Ground-state bootstrap of a Kerr oscillator and two linear modes with one-photon driving

Bosonic modes a, b and c have, with no cut-off on the number of quanta,
  H = a†²a² + a†a − 0.25(a† + a) + b†b + c†c − 0.25(a†b† + ab) − 0.25(a†c† + ac).
Bound its lowest eigenvalue E₀ on both sides.

Bounds, including derived ones, are rounded outwards (lower ones down, upper ones up). Widths and growth factors come from the printed numbers.

Means are taken in a ground state, averaged over (b, c) → (c, b) and complex conjugation, so they are real. The equations of motion are
  [a, H] = 2a†a² + a − 0.25b† − 0.25c† − 0.25
  [b, H] = −0.25a† + b
  [c, H] = −0.25a† + c
Stationarity, ⟨[O, H]⟩ = 0, gives
  O = a: 2⟨a†a²⟩ + ⟨a⟩ − 0.25⟨b⟩ − 0.25⟨c⟩ − 0.25 = 0
  O = b: −0.25⟨a⟩ + ⟨b⟩ = 0
  O = a²: 4⟨a†a³⟩ + 4⟨a²⟩ − 0.5⟨b†a⟩ − 0.5⟨c†a⟩ − 0.5⟨a⟩ = 0
  O = a†b: −2⟨a†b†a²⟩ − 0.25⟨a²⟩ + 0.25⟨b²⟩ + 0.25⟨bc⟩ + 0.25⟨b⟩ = 0
  O = ab: 2⟨a†a²b⟩ − 0.25⟨a†a⟩ + 2⟨ab⟩ − 0.25⟨b†b⟩ − 0.25⟨c†b⟩ − 0.25⟨b⟩ − 0.25 = 0
No operator lowers the ground energy, so ⟨O†[H, O]⟩ ≥ 0:
  O = a: −2⟨a†²a²⟩ − ⟨a†a⟩ + 0.25⟨ab⟩ + 0.25⟨ac⟩ + 0.25⟨a⟩ ≥ 0
  O = a†: 2⟨a†²a²⟩ + 5⟨a†a⟩ − 0.25⟨ab⟩ − 0.25⟨ac⟩ − 0.25⟨a⟩ + 1 ≥ 0
  O = b: 0.25⟨ab⟩ − ⟨b†b⟩ ≥ 0
  O = b†: −0.25⟨ab⟩ + ⟨b†b⟩ + 1 ≥ 0
  O = a†a: 0.25⟨ab⟩ + 0.25⟨ac⟩ + 0.25⟨a⟩ ≥ 0
  O = a†b: 2⟨a†²b†a²b⟩ + 0.25⟨a†a²b⟩ + 4⟨a†b†ab⟩ − 0.25⟨b†ab²⟩ − 0.25⟨b†abc⟩ − 0.25⟨b†ab⟩ + 0.5⟨ab⟩ ≥ 0

For a short certificate, H equals −0.135 + v†Gv, where the positive pivots of G's Gaussian elimination show that it is a sum of squares:
  v = (a², c, b, c†, b†, a, a†, 1), G = [1, 0, 0, 0, 0, 0, 0, −0.03286; 0, 0.98368, −0.0162, 0, 0, 0.0044, −0.125, −0.03223; 0, −0.0162, 0.98368, 0, 0, 0.0044, −0.125, −0.03223; 0, 0, 0, 0.01632, 0.0162, −0.125, −0.0044, 0.03223; 0, 0, 0, 0.0162, 0.01632, −0.125, −0.0044, 0.03223; 0, 0.0044, 0.0044, −0.125, −0.125, 0.96635, 0.03286, −0.2495; 0, −0.125, −0.125, −0.0044, −0.0044, 0.03286, 0.03365, −0.0005; −0.03286, −0.03223, −0.03223, 0.03223, 0.03223, −0.2495, −0.0005, 0.06871], pivots ≈ 1.0, 0.98, 0.98, 0.016, 2.4×10⁻⁴, 0.0054, 1.5×10⁻⁴, 0.0012
So E₀ ≥ −0.135.

By themselves, squares O†O with O above weight 2 add nothing, since their leading terms can't cancel. They count in the rows that impose both ⟨O†O⟩ ≥ 0 and ⟨O†[H, O]⟩ ≥ 0. The weights are 1 for a and 2 for b and c. The table has the least and greatest ⟨H⟩ that the constraints allow, for all O up to a weight, from exactly checked semidefinite duals. The width between them is relative to 0.0605, the best upper bound's gain over the best coherent state, whose energy is about −0.0664.

constraints | free moments | lower | upper | width | seconds
squares only | 18 | −0.1282 | none | — | 0.03
both, weight 2 | 15 | −0.1282 | −0.1233 | 0.081 | 0.08
both, weight 3 | 44 | −0.12701 | −0.1246 | 0.040 | 0.7
both, weight 4 | 97 | −0.1268678536 | −0.1268678482 | 8.9×10⁻⁸ | 2

A trial state with 18 oscillator states a mode gives E₀ ≤ −0.1268678529. With constraints left out at weight 3, each bound's distance from the opposite end of the best interval, [−0.1268678536, −0.1268678529], grows by the factor in brackets:

restriction | lower | upper
O above weight 2 only annihilates | −0.1282 (×9.4) | −0.1237 (×1.4)
O above weight 2 has at most one creation operator | −0.1282 (×9.4) | −0.1239 (×1.3)
no O above weight 2 mixes modes | −0.12701 (×1.0) | −0.1246 (×1.0)
⟨O†[H, O]⟩ ≥ 0 only to weight 2, stationarity kept | −0.12701 (×1.0) | −0.1239 (×1.3)
⟨O†O⟩ only to weight 2 | −0.1282 (×9.4) | −0.1244 (×1.1)

With ⟨H⟩ at most the trial state's energy, the constraints bound other means, beside uncertified values.

mean of | certified at weight 3 | an optimum with squares only
a†a | [0.0901, 0.0917] | 0.093
b†b | [0.01774, 0.01864] | 0.019
a†²a² | [0.00385, 0.00469] | 0.0037
a† + a | [0.4930, 0.4961] | 0.49
a†² + a² | [0.0621, 0.0655] | 0.062
a†b + b†a | [0.02302, 0.02400] | 0.023
a†b† + ab | [0.2674, 0.2724] | 0.28

The best coherent state, rounded to a = 0.2, b = 0.1 and c = 0.1, gives E₀ ≤ −0.0584. On the Fock states |0, 0, 0⟩, |0, 0, 1⟩, |1, 0, 0⟩, |1, 0, 1⟩, |1, 1, 0⟩,
  H = [0, 0, −0.25, −0.25, −0.25; 0, 1, 0, −0.25, 0; −0.25, 0, 1, 0, 0; −0.25, −0.25, 0, 2, 0; −0.25, 0, 0, 0, 2],
and the vector (1, 0.03, 0.22, 0.12, 0.12) gives E₀ ≤ −0.115. The ratio ⟨a†²a²⟩/⟨a†a⟩² is in [0.45, 0.58], so the number distribution is narrower than Poisson's.